Onsager's bound for 42 line charges in a round harmonic trap

42 classical line charges (or point vortices) move in a plane: 40 of kind A (charge q = 2, stiffness s = 1) and 2 of kind B (charge q = 1, stiffness s = 2). A pair at distance r has the energy −qq′ ln r, and the trap gives each particle qsρ²/2, where ρ is its distance from the centre. A charge 10 of the same sign is fixed at the centre. Enclose the lowest energy E₀.

Bounds are rounded outwards (lower ones down, upper ones up). Percentage gaps come from the printed bounds.

Onsager's idea is to smear each charge over a disc of radius a. By Newton's theorem that can only lower the repulsions, and it adds the self-energy q²(1/8 − ½ ln a). The result is a charged fluid, whose energy is convex in its density, so it can't lie below the fluid's equilibrium.

The fluid. A layer that encloses the charge y balances at ρ² = y/s, and adds (y/2)(1 − ln(y/s)) per unit charge, whose integral is y²(3/8 − ¼ ln(y/s)). Stiffer kinds lie inside, with empty gaps between them.
kind | y | ρ | energy
B | 10 to 12 | 2.236 to 2.449 | −7.77
A | 12 to 92 | 3.464 to 9.592 | −6358.65
The total is −6366.42.

Smearing also raises a particle's trap energy by (1/4)qsa². The two costs are least at a² = q/s, when the disc has the fluid's density, and then total q²(3/8 − ½ ln a). The table uses the unrounded a.
kind | a | cost each | cost in all
A | 1.4142 | 0.80685 | 32.27
B | 0.7071 | 0.54829 | 1.10
Subtracting 33.37 gives E₀ ≥ −6399.79.

The best of 300 numerical descents gives −6399.79 ≤ E₀ ≤ −6396.92. Its particles lie at these ρ:
kind | fluid | crystal | 2a | median distance to the nearest particle of any kind
A | 3.46–9.59 | 6 at 4.25–4.47, 3 at 4.95–5.14, 11 at 6.14–6.57, 20 at 8.02–8.60 | 2.83 | 2.36
B | 2.24–2.45 | 2 at 2.36–2.37 | 1.41 | 2.82

Overlapping discs account for 9.0% of the gap (uncertified, from unrounded values): 55 AA pairs within 2.83, the closest at 2.32. The rest is the smeared crystal's energy above the fluid's. Relative to Σq² = 162, the gap is 1.8%. Other shapes, each at its best size, do no better:
smearing | lower bound | gap
hollow rings | −6407.7 | 6.7%
Gaussian clouds | −6402.92 | 3.7%
discs of one radius, 1.389 | −6400.57 | 2.3%